Weighted cluster bounds for the ionic t–V model on the distorted diamond chain at n = 2/3

Spinless fermions move on an infinite one-dimensional lattice with sites A, B and C in each cell. Each cell's bonds, with the far end's cell offset in brackets, are of two types:
  α (strong sides): A–B, C–A(1), with t = 1, V = 3
  β (weak sides): A–C, B–A(1), with t = 0.8, V = 2.4
Coordination numbers are 4 for A, and 2 for B and C.

  H = Σ_bonds [−t T_ij + V n_i n_j] + Σ_sites ε n_i,

with T_ij = c†_i c_j + h.c. and n_i = c†_i c_i. Here ε = 1 on A; ε = −1 on B and C. There are n = 2/3 fermions per site, or 2 per cell, and e is the ground-state energy per site. How well do clusters of 2 to 14 sites bound e from below?

Bounds are rounded outwards (lower ones down, upper ones up), and levels are rounded down unless marked “about”. Unless stated otherwise, gaps and percentages come from the printed numbers.

Single bonds. Sharing each site's terms equally among its bonds writes H − μ Σ n_i, with μ = 11, as a sum of two-site operators h.
  α, 2 per cell (1 = A, 2 = B): h = −T_12 + 3 n_1 n_2 − 2.5 n_1 − 6 n_2. With N = 0 to 2 fermions the lowest levels are 0, −4.25 − 0.25√65 ≥ −6.2656 and −5.5.
  β, 2 per cell (1 = A, 2 = C): h = −0.8 T_12 + 2.4 n_1 n_2 − 2.5 n_1 − 6 n_2. The levels are 0, −4.25 − 0.05√1481 ≥ −6.1742 and −6.1.
A cell has ⟨Σ n_i⟩ = 2, so e ≥ [2 × (−6.2656) + 2 × (−6.1742) + 11 × 2]/3 ≥ −0.9599.

Upper bounds come from trial states. Uncorrelated sites, filled at random so as to minimize just the on-site terms, have energy −2/3. A Hartree–Fock state with about equal densities on equivalent sites gives e ≤ −0.771379. A matrix-product state of bond dimension 12 gives e ≤ −0.771437. A gap is the distance from a lower bound to −0.771437, relative to the energy −2/3 + 0.771437 ≈ 0.104770 gained over the uncorrelated sites.

Anderson's clusters. Averaging a ground state over the lattice's symmetries keeps its energy and gives equivalent terms equal means. The equivalent sites are B ~ C. So if a cluster operator h has the same total coefficient, for each type of term, as one cell of H − μ Σ n_i, then 3e − 2μ = ⟨h⟩, which is at least the lowest level λ of h over all sectors of particle number. Each bound has its own best μ, and a cluster's means refer to a mixture of the lowest states of h with the right density. The table gives the lower bound on e when each total is shared equally, and when the shares are optimized. Sites are named by position, so B1 is site B of cell 1.
row | sites | shape | bonds | largest sector | equal weights | optimized | gap | seconds
(a) | A0 B0 C0 | path | 1α 1β | 3 | −0.938544 | −0.930368 | 152% | <0.1
(b) | A0 B0 A1 | path | 1α 1β | 3 | −0.782856 | −0.775749 | 4.1% | <0.1
(c) | A0 B0 C0 A1 | 4-ring | 2α 2β | 6 | −0.773505 | −0.773505 | 2.0% | <0.1
(d) | A0 B0 C0 A1 B1 | 4-ring, one dangling site | 3α 2β | 10 | −0.803492 | −0.773420 | 1.9% | <0.1
(e) | C0 A1 B1 C1 A2 B2 | 4-ring, two dangling sites | 4α 2β | 20 | −0.829487 | −0.773420 | 1.9% | <0.1
(f) | A0 B0 C0 A1 B1 C1 | 4-ring, two dangling sites | 3α 3β | 20 | −0.819484 | −0.773421 | 1.9% | <0.1
(g) | A0 B0 C0 A1 B1 C1 A2 | two 4-rings | 4α 4β | 35 | −0.778908 | −0.771505 | 0.065% | <0.1
(h) | A0 B0 C0 A1 B1 C1 A2 B2 | two 4-rings, one dangling site | 5α 4β | 70 | −0.789940 | −0.771503 | 0.063% | 0.2
(i) | C0 A1 B1 C1 A2 B2 C2 A3 B3 | two 4-rings, two dangling sites | 6α 4β | 126 | −0.796988 | −0.771504 | 0.064% | 0.2
(j) | A0 B0 C0 A1 B1 C1 A2 B2 C2 | two 4-rings, two dangling sites | 5α 5β | 126 | −0.799314 | −0.771502 | 0.062% | 0.5
(k) | A0 B0 C0 A1 B1 C1 A2 B2 C2 A3 | three 4-rings | 6α 6β | 252 | −0.779365 | −0.771465 | 0.027% | 0.2
(l) | C0 A1 B1 C1 A2 B2 C2 A3 B3 C3 A4 B4 | three 4-rings, two dangling sites | 8α 6β | 924 | −0.788005 | −0.771452 | 0.014% | 1
(m) | A0 B0 C0 A1 B1 C1 A2 B2 C2 A3 B3 C3 | three 4-rings, two dangling sites | 7α 7β | 924 | −0.791039 | −0.771451 | 0.013% | 4
(n) | A0 B0 C0 A1 B1 C1 A2 B2 C2 A3 B3 C3 A4 B4 | four 4-rings, one dangling site | 9α 8β | 3432 | −0.782031 | −0.771445 | 0.0076% | 10
With equal weights (d), (e), (f), (g), (h), (i), (j), (k), (l), (m) and (n) each lose to some smaller cluster. Optimized, (g) with 7 sites beats every equal-weight row.

Number the sites as listed, from 1. Row (a) has bonds α 12, β 13. Its optimized weights, at μ = 0.77, round to
  h = −2 T_12 − 1.6 T_13 + 6 n_1 n_2 + 4.8 n_1 n_3 + 0.23 n_1 − 3.28 n_2 − 0.26 n_3.
With 0, 1, 2, … fermions the lowest levels are about 0.00, −4.305, −4.331, 7.49. The proved minimum gives e ≥ [−4.331103 + 0.77 × 2]/3 ≥ −0.930368.

Row (b) has bonds α 12, β 23. Its optimized weights, at μ = 11.58, round to
  h = −2 T_12 − 1.6 T_23 + 6 n_1 n_2 + 4.8 n_2 n_3 − 5.92 n_1 − 4.66 n_3 − 25.16 n_2.
The levels are about 0.00, −25.487, −25.486, −24.94. The proved minimum gives e ≥ [−25.487338 + 11.58 × 2]/3 ≥ −0.775780. A separate certificate, not shown, has less rounded coefficients, and its own minimum over all particle numbers gives −0.775749.

Row (d) has bonds α 12 34 45, β 13 24. Its optimized weights, at μ = 11.587, round to
  h = −1.286 T_12 − 0.681 T_34 − 0.033 T_45 − 0.547 T_13 − 1.053 T_24 + 3.959 n_1 n_2 + 2.138 n_3 n_4 − 0.097 n_4 n_5 + 1.699 n_1 n_3 + 3.101 n_2 n_4 − 5.622 n_1 − 4.965 n_4 − 16.534 n_2 − 8.528 n_3 − 0.112 n_5.
The levels are about 0.00, −16.78, −25.38, −25.494, −25.494, −24.96. The proved minimum gives e ≥ [−25.494367 + 11.587 × 2]/3 ≥ −0.773456. A separate certificate with less rounded coefficients gives −0.773420.

Row (g) has bonds α 12 34 45 67, β 13 24 46 57. In its certificate, at μ = 7.536, h is the sum over rows of the coefficient times the average of the operators.
operators | equal share | mean at equal shares (uncertified) | optimized coefficient, rounded
T_ij on α bonds, total −2:
  T_12, T_67 | 1/2 | 0.26 | −0.556
  T_34, T_45 | 1/2 | 0.15 | −1.444
T_ij on β bonds, total −1.6:
  T_13, T_57 | 1/2 | 0.19 | −0.537
  T_24, T_46 | 1/2 | 0.11 | −1.063
n_i n_j on α bonds, total 6:
  n_1 n_2, n_6 n_7 | 1/2 | 0.03 | 2.543
  n_3 n_4, n_4 n_5 | 1/2 | 0.01 | 3.457
n_i n_j on β bonds, total 4.8:
  n_1 n_3, n_5 n_7 | 1/2 | 0.03 | 2.058
  n_2 n_4, n_4 n_6 | 1/2 | 0.01 | 2.742
n_i on A, total −6.536:
  n_1, n_7 | 2/3 | 0.04 | −4.645
  n_4 | 1/3 | 0.02 | −1.891
n_i on B and C, total −17.072:
  n_2, n_6 | 1/2 | 0.98 | −8.026
  n_3, n_5 | 1/2 | 0.98 | −9.046
The levels are about 0.00, −4.99, −9.39, −13.41, −17.387, −17.386, −17.377, −12.81. The proved minimum gives e ≥ [−17.386528 + 7.536 × 2]/3 ≥ −0.771510. A separate certificate with less rounded coefficients gives −0.771505. Equal weights let ⟨T_12⟩ exceed ⟨T_34⟩ by 0.11, and the optimum brings both to about 0.19.

Reweighting (g) gains 0.007403, or 99.1% of its gap at equal weights. By the unrounded bounds of separate runs, reweighting only T_ij gives over 99% of that gain, only n_i gives 93% and only n_i n_j gives 78%. Reweighting all but T_ij gives 99%, all but n_i gives over 99% and all but n_i n_j gives over 99%.

Result: −0.771445 ≤ e ≤ −0.771437, a gap of 0.0076%. The lower bound comes from row (n), by a separate certificate that is not shown.